Is there a gap in a qutrit chain with the moves 01 ↔ 10, 11 ↔ 20 and 12 ↔ 21?

Each site of an infinite chain has the states |0⟩, |1⟩, |2⟩, and H = Σhᵢ, where hᵢ acts on 2 consecutive sites as P₁ + P₂ + P₃ + P₄, with orthogonal projectors on
P₁: |01⟩ − 3|10⟩
P₂: |11⟩ − 2|20⟩
P₃: 3|12⟩ − |21⟩
P₄: the span of |02⟩, |22⟩
Bound Δ, the infimum of the positive spectrum over all finite defects and domain walls between zero-energy states.

All bounds are rounded outwards (lower ones down, upper ones up). The percentage width comes from the printed bounds, as does the percentage after “at least”, which is rounded down.

The moves conserve the count N(1) + 2N(2). Up to period 3, the repeating pattern on which no term acts is 0.

Upper bounds. H maps a finite defect in such patterns only to other shapes and positions of it, and any positive level among these is at least Δ (z is the Bloch phase per step, tried at ±1). A search of hundreds of defects for low levels gave this example:
- …000 1 000… only hops, in steps of 1. On it 10H = 10 − 3z − 3z⁻¹. At z = 1 this is 2/5.

On 3 sites, h₁+h₂ splits the strings on which it acts into connected classes:
001 010 100: [[1,−3,0], [−3,10,−3], [0,−3,9]]/10, eigenvalues 0, 7/10, 13/10
002: 1
011 020 101 110 200: [[3,−4,−3,0,0], [−4,18,0,0,0], [−3,0,10,−3,0], [0,0,−3,11,−4], [0,0,0,−4,8]]/10, characteristic polynomial (x − 1)(2500x⁴ − 10000x³ + 12275x² − 4550x + 324), eigenvalues 0.0927, 0.484, 1, 1.52, …
012 021 102 (and 1 more with this spectrum): [[10,−3,−3], [−3,11,0], [−3,0,19]]/10, eigenvalues 7/10, 13/10, 2
022 (and 1 more with this spectrum): 2
111 120 201 210: [[4,−4,−4,0], [−4,17,0,−3], [−4,0,9,−3], [0,−3,−3,10]]/10, characteristic polynomial 2500x⁴ − 10000x³ + 12675x² − 5350x + 256, eigenvalues 0.0546, 0.810, 1.19, 1.95
112 121 202 211 220: [[11,−3,−4,0,0], [−3,10,0,−3,0], [−4,0,18,0,0], [0,−3,0,3,−4], [0,0,0,−4,18]]/10, characteristic polynomial (x − 2)(2500x⁴ − 10000x³ + 12775x² − 5550x + 419), eigenvalues 0.0946, 0.735, 1.27, 1.91, …

A short certificate, checked exactly, is M = 0.25{h₁,h₂} + 0.75{h₂,h₃} + {h₁,h₃} + ΣᵢΣ_P aᵢ(P) Pᵢ ≥ 0, where h = ΣP:
projector | a₁, a₂, a₃ | 1 − Σa
P₁ | 0.05, 0.5, 0.29 | 0.16
P₂ | 0.1, −0.05, 0.79 | 0.16
P₃ | 0.07, 0.67, 0.1 | 0.16
P₄ | 0.15, 0.65, 0.04 | 0.16
The anticommutators have total weight 1 at each distance up to 2, as in H², and farther terms commute and have products ≥ 0. So the translates of M add up to at most H² − 0.16H, and Δ ≥ 0.16.

Lower bounds. Let εₘ be the least nonzero level of m consecutive terms with open ends. Terms more than 1 apart commute, so their products are ≥ 0, and ‖h‖ ≤ 1. Squaring the block and adding its translates, as Knabe did, then gives Δ ≥ (mεₘ − 1)/(m − 1), which no length below makes positive. More flexibly, a semidefinite program makes Σᵢⱼhᵢhⱼ/(m − |i − j|) − γΣhᵢ/m + Y⊗1 − 1⊗Y ≥ 0 on the block, where Y acts on the excited states of m − 1 terms, within each class of strings that they connect. Over all translates Y cancels and only distant products are missing, so H² ≥ γH and Δ ≥ γ.
m | largest matrix | εₘ ≥ | in the class of | unknowns in Y | γ | seconds
2 | 5 | 0.0546 | 111 | 5 | fails (≈ −0.27) | 0.04
3 | 12 | 0.0930 | 0011 | 58 | 0.358 | 0.1
4 | 30 | 0.0929 | 00011 | 376 | 0.399999 | 0.2
5 | 76 | 0.0928 | 000011 | – | not run | 0.07
6 | 196 | 0.0928 | 0000011 | – | not run | 0.3

What mattered at m = 4. Each version of that inequality is limited by a worst block state (uncertified), whose products at distance 0, 1, … add up to about the best γ, in units of its energy. With Y = 0 it has ≈0, 1, 50, 49% of its energy on successive terms, whereas Y forces equal shares.
version | % of its energy in the leading parts of h | products by distance | γ
Y = 0 | P₂: 50, P₄: 48, P₁: 2 | 1.000, −1.209, ≈0, ≈0 | none
no products beyond distance 1 | P₃: 62, P₂: 26, P₄: 10, P₁: 2 | 1.000, −0.759 | 0.241
full | P₁: 100 | 1.000, −0.600, ≈0, ≈0 | 0.399999

So 0.399999 ≤ Δ ≤ 2/5, a width of under 0.001% of the upper bound. The level ε₆ ≤ 0.0929, with ≈0, ≈0, ≈0, 1, 50, 49% of its energy on successive terms, lies at least 76% below Δ: the ends put it inside the bulk gap.